Two-sided bounds on the ionization energies of nitrogen trifluoride

Nitrogen trifluoride, NF₃, has three equal bonds from N, spaced evenly about the z axis at the polar angle ∠FNz, one of them in the yz plane. It has N–F = 1.37 Å and ∠FNz = 64°. Ĥ is the Coulomb Hamiltonian of 12 electrons (22 more are frozen) in 9 orbitals: 4e⁴ 5e⁴ 1a₂² 6a₁² of Hartree–Fock (RHF) in cc-pVDZ, and the 3 virtual combinations closest to the STO-3G space. Its rounded integrals define a finite-basis problem, not the continuum one. Energies are in eV, with totals counted from E(RHF) = −352.552 Eh. The Fock levels are 4e −20.10 (98% on F), 5e −18.49 (98% on F), 1a₂ −18.48 (100% on F), 6a₁ −15.11 (52% on N), 6e 8.36 (62% on N) and 7a₁ 8.70 (52% on F). Percentages are uncertified weights of orbitals on sets of like atoms and, below, of vectors in excitations i → a of the RHF determinant (only the largest are listed).

ψ is the lowest of 1280 ¹A′ states (in Cs). Bound the vertical ionization energies I₁ ≤ I₂ ≤ …, counted within each symmetry, to ²A′ and ²A″ states of NF₃⁺ in the same orbitals, with trial spaces of up to n + 1 holes and n particles (1h, 2h1p, …) and sharp floors under higher levels. Bounds are rounded outwards. Widths are taken from the printed bounds; other table entries, intermediate steps and diagnostics use unrounded values.

As exceptions, the intervals for I + ε and comparisons between bounds come from the printed numbers. In the tables, the Ritz value θ₁ is an upper bound, and so is rounded up.

A converged Temple bound fixes ψ's energy at −0.8830. Counted from there, Ritz values θ_j are upper bounds on I_j. Let W be the Gram matrix of their residuals, with W₁₁ = σ₁². Let β_m be level m + 1, rounded down after an untimed diagonalization and proved by a Cholesky factorization, so that I_(m+1) ≥ β_m. If θ_m < β_m, the eigenvalues of the m×m matrix θ_j δ_jk − W_jk/√((β_m − θ_j)(β_m − θ_k)) are lower bounds on I₁ to I_m (Lehmann; Temple for m = 1).

²A′ has 3024 states, beginning with 95% 6a₁ hole, 79% 5e hole, 76% 4e hole and 67% 6a₁² → 6e, and β₁ = 17.17, β₂ = 18.44 and β₃ = 23.76. The bare 6a₁ hole has θ = 15.112 + 0.883, and 48% of its variance is from 2h1p terms; its largest part is 13% 4e 6a₁ → 6e. At 3h2p, θ₁ = 14.727, θ₂ = 17.249, W₁₁ = 1.624, W₂₂ = 4.165 and |W₁₂| = 0. Temple gives I₁ ≥ 14.727 − 1.624/(17.17 − 14.727) ≈ 14.06. For m = 2 the diagonal is 14.727 − 1.624/3.713 = 14.29 and 17.249 − 4.165/1.191 = 13.75, so I₁ ≥ 13.75 and I₂ ≥ 14.28.
space | size | ms | θ₁ | σ₁ | I₁ ≥ (m = 1) | I₁ ≥ (m = 2) | I₁ ≥ (m = 3) | I₂ without β₁ | I₃ without β₂
1h | 3 | 28 | 16.00 | 6.47 | −19.65 | – | −0.69 | [8.53, 19.38] | [10.59, 20.98]
2h1p | 57 | 30 | 15.17 | 4.07 | 6.90 | −25.33 | 13.24 | [13.35, 17.89] | [14.43, 19.16]
3h2p | 402 | 37 | 14.73 | 1.27 | 14.06 | 13.75 | 14.54 | [16.57, 17.25] | [17.76, 18.53]
4h3p | 1302 | 310 | 14.704 | 0.477 | 14.611 | 14.642 | 14.678 | [17.098, 17.179] | [18.34, 18.46]
5h4p | 2373 | 3000 | 14.7008 | 0.0843 | 14.6978 | 14.6988 | 14.6999 | [17.1681, 17.1719] | [18.4384, 18.4429]
6h5p | 2919 | 5500 | 14.7007 | 0.0146 | 14.7005 | 14.7005 | 14.7006 | [17.1714, 17.1716] | [18.4425, 18.4427]
At 2h1p, m = 3 is 4.3 times as tight as Temple. At 2h1p, m = 2 is 4.9 times looser than Temple.

²A″ has 3024 states, beginning with 87% 1a₂ hole, 79% 5e hole, 76% 4e hole and 67% 6a₁² → 6e, and β₁ = 17.17, β₂ = 18.44 and β₃ = 23.76. The bare 1a₂ hole has θ = 18.477 + 0.883, and 56% of its variance is from 2h1p terms; its largest part is 12% 5e² → 7a₁. At 3h2p, Temple gives I₁ ≥ 16.709 − 2.241²/(17.17 − 16.709) > 5.80.
space | size | ms | θ₁ | σ₁ | I₁ ≥ (m = 1) | I₁ ≥ (m = 2) | I₁ ≥ (m = 3) | I₂ without β₁ | I₃ without β₂
1h | 3 | 26 | 19.37 | 8.14 | – | – | −0.69 | [4.28, 19.38] | [8.53, 20.98]
2h1p | 57 | 26 | 17.39 | 5.13 | – | −25.33 | 13.25 | [13.35, 17.89] | [14.43, 19.16]
3h2p | 402 | 36 | 16.71 | 2.24 | 5.80 | 13.75 | 15.99 | [16.57, 17.25] | [17.76, 18.53]
4h3p | 1302 | 300 | 16.624 | 0.819 | 15.396 | 16.254 | 16.529 | [17.098, 17.179] | [18.34, 18.46]
5h4p | 2373 | 4000 | 16.6151 | 0.156 | 16.5714 | 16.6017 | 16.6116 | [17.1681, 17.1719] | [18.4384, 18.4429]
6h5p | 2919 | 5900 | 16.6149 | 0.0294 | 16.6132 | 16.6143 | 16.6147 | [17.1714, 17.1716] | [18.4425, 18.4427]
At 3h2p, m = 3 is 15 times as tight as Temple.

The best bounds, including those from β, compare with Koopmans' theorem (ε is the Fock level, as rounded) as follows, for the distinct tabulated levels enclosed to within 2 eV:
state | largest part | I | width/I | Koopmans' −ε | I + ε
1 ²A′ | 95% 6a₁ hole | [14.7006, 14.7007] | 0.00068% | 15.11 | [−0.4094, −0.4093]
1 ²A″ | 87% 1a₂ hole | [16.6147, 16.6149] | 0.0012% | 18.48 | [−1.8653, −1.8651]
2 ²A′ | 79% 5e hole | [17.1714, 17.1716] | 0.0012% | 18.49 | [−1.3186, −1.3184]
3 ²A′ | 76% 4e hole | [18.4425, 18.4427] | 0.0011% | 20.10 | [−1.6575, −1.6573]